The dipole moment μ_z of HMgBr from energy bounds alone

HMgBr is linear, in the order H–Mg–Br along z. It has Mg–H = 1.68 Å and Mg–Br = 2.36 Å. Ĥ is the Coulomb Hamiltonian of 10 electrons (38 more are frozen) in 9 orbitals: 10σ² 11σ² 12σ² 5π⁴ of Hartree–Fock (RHF) in cc-pVDZ, and the 4 virtual combinations closest to the ANO-RCC-MB space. Its rounded integrals define a finite-basis problem, not the continuum one. Energies are in mEh, with totals counted from E(RHF) = −2772.645 Eh. The Fock levels are 10σ −965 (88% on Br), 11σ −457 (67% on Br), 12σ −407 (46% on H), 5π −401 (96% on Br), 6π 78 (96% on Mg), 13σ 117 (74% on Mg) and 14σ 417 (63% on Mg). Percentages are uncertified weights of orbitals on atoms and, below, of vectors in excitations i → a of the RHF determinant (only the largest are listed).

ψ is the lowest of 1436 ¹A₁ states (in C₂v), and A is the dipole moment μ_z, Σqz over all charges q, about the centre of nuclear charge (in D). Operators are projected on these states. Enclose ⟨A⟩ in ψ from the concavity of the lowest energy of Ĥ + λA, using a sharp floor under the second level and these trial states, found anew at each λ in fixed orbitals: configuration interaction truncated by excitation rank. Bounds are rounded outwards. Widths are taken from the printed bounds; other table entries, intermediate steps and diagnostics use unrounded values.

As exceptions, the worked example's bounds on ⟨A⟩, its δ, each λ* and ratios quoted in the text come from the printed numbers. The Ritz bound U is rounded up, and Temple's L down.

Shell by shell, RHF gives −9.697 (frozen electrons) − 2×2.791 (10σ) + 2×1.567 (11σ) + 2×10.823 (12σ) − 4×2.800 (5π) ≈ −1.70. A's spectrum lies between A₋ = −28 and A₊ = 89. With ψ as a trial state, the lowest ¹A₁ level of Ĥ + λ(A + 1.7) obeys E₀(λ) ≤ E₀(0) + λ(⟨A⟩ + 1.7). So ⟨A⟩ is enclosed by a Ritz bound U ≥ E₀(0) and Temple's L = E − σ²/(β − E) ≤ E₀(±λ), where E and σ are a trial state's mean energy and spread. β is the second level (at λ = 0, 89% 5π → 6π) rounded down, and is proved by an untimed Cholesky factorization after lifting the lowest state. λ is in mEh per D.

CISDT (298 functions) has U = −22.61. At λ = 5, L = −24.461 − 19.026²/(259 + 24.461) ≈ −25.74, so ⟨A⟩ ≥ −1.7 + (−25.74 + 22.61)/5 ≈ −2.4. At λ = −5, L = −26.196 − 23.067²/(194 + 26.196) ≈ −28.62, so ⟨A⟩ ≤ −1.7 + (−22.61 + 28.62)/5 ≈ −0.4.
λ | E | σ | β | L | ⟨A⟩
−20 | −77.72 | 29.0 | 42 | −84.77 | ≤ 1.5
−10 | −35.86 | 25.0 | 147 | −39.29 | ≤ 0.0
−5 | −26.20 | 23.1 | 194 | −28.62 | ≤ −0.4
−2 | −23.37 | 21.9 | 220 | −25.33 | ≤ −0.3
−1 | −22.88 | 21.4 | 229 | −24.71 | ≤ 0.4
0 | −22.61 | 21.0 | 237 | −24.32 | –
1 | −22.56 | 20.6 | 245 | −24.16 | ≥ −3.3
2 | −22.72 | 20.2 | 253 | −24.21 | ≥ −2.5
5 | −24.46 | 19.0 | 259 | −25.74 | ≥ −2.4
10 | −31.50 | 17.2 | 225 | −32.66 | ≥ −2.8
20 | −62.55 | 14.6 | 145 | −63.58 | ≥ −3.8

Summed over excited states, the uncertified curvature −E₀″(0) is χ = 2×4.60²/321 (71% 12σ → 13σ) + 2×3.65²/344 (65% 11σ → 13σ) + … ≈ 0.216. If the uncertainty δ = U − L(0) = 1.71 and χ stayed constant, ±λ would give a width of 2δ/λ + χλ, which is least, 1.7, at λ* = √(3.42/0.216) ≈ 4.0. Of the actual 2.0, rounding aside, about 60% comes from curvature, 35% from the errors of L and the rest from the error of U. Upper bounds E cannot replace L: doing so at λ = ±0.05 would claim [−1.5469, −1.5361], and miss the true −1.5313.

For each trial space, trying round λ in a range set by λ*, the excitation gap and A's spread, and with the width in units of 0.166, the distance from RHF's −1.697 to the uncertified true −1.531:
trial | dimension | ms each | δ | λ* | best λ tried | lower | upper | width
RHF | 1 | <0.1 | 85 | 28 | ±10 | −13 | 15 | 170
CISD | 78 | 0.7 | 3.8 | 5.9 | ±5 | −2.9 | 0.0 | 17
CISDT | 298 | 6 | 1.7 | 4.0 | ±5 | −2.4 | −0.4 | 12
CISDTQ | 751 | 56 | 0.070 | 0.81 | ±1 | −1.71 | −1.35 | 2.2
CISDTQ5 | 1163 | 200 | 0.0017 | 0.13 | ±0.1 | −1.559 | −1.502 | 0.34
CISDTQ56 | 1380 | 330 | 0.00023 | 0.046 | ±0.05 | −1.542 | −1.521 | 0.13

From CISDT to CISDTQ56, δ shrinks 7400-fold and the width 95-fold. The RHF value, −1.6975, is first excluded by CISDTQ5, and CISDTQ56 proves that correlation in this space raises ⟨A⟩ by 0.155 to 0.177 D. ⟨A⟩ is negative, as CISDT is the first to prove, so that the Br end is the negative one. Of the uncertified shift, 0.166, changes of occupation (chiefly 11σ −0.014, 12σ −0.033, 6π +0.011, 13σ +0.028 and 14σ +0.019) supply 0.095. The other 0.071 is off-diagonal, A_pq times the density matrix, with its largest terms from 5π–6π (4×1.64×0.0276 ≈ 0.18), 11σ–12σ (2×7.37×(−0.0109) ≈ −0.16) and 12σ–13σ (2×3.33×(−0.0226) ≈ −0.15).

Varying Mg–Br, with new orbitals but λ kept near its best value above, CISDTQ56 gives:
Mg–Br | RHF value | β − U | δ | λ | lower | upper
2.10 Å | −0.58 | 289 | 0.00022 | ±0.05 | −0.492 | −0.474
2.36 Å | −1.7 | 260 | 0.00023 | ±0.05 | −1.542 | −1.521
2.80 Å | −3.8 | 215 | 0.00012 | ±0.02 | −3.422 | −3.402
3.20 Å | −5.8 | 171 | 3.0×10⁻⁵ | ±0.02 | −4.994 | −4.980
3.80 Å | −8.8 | 109 | 8.5×10⁻⁷ | ±0.02 | −6.627 | −6.606

So ⟨A⟩ falls at each step from 2.10 Å to 3.80 Å.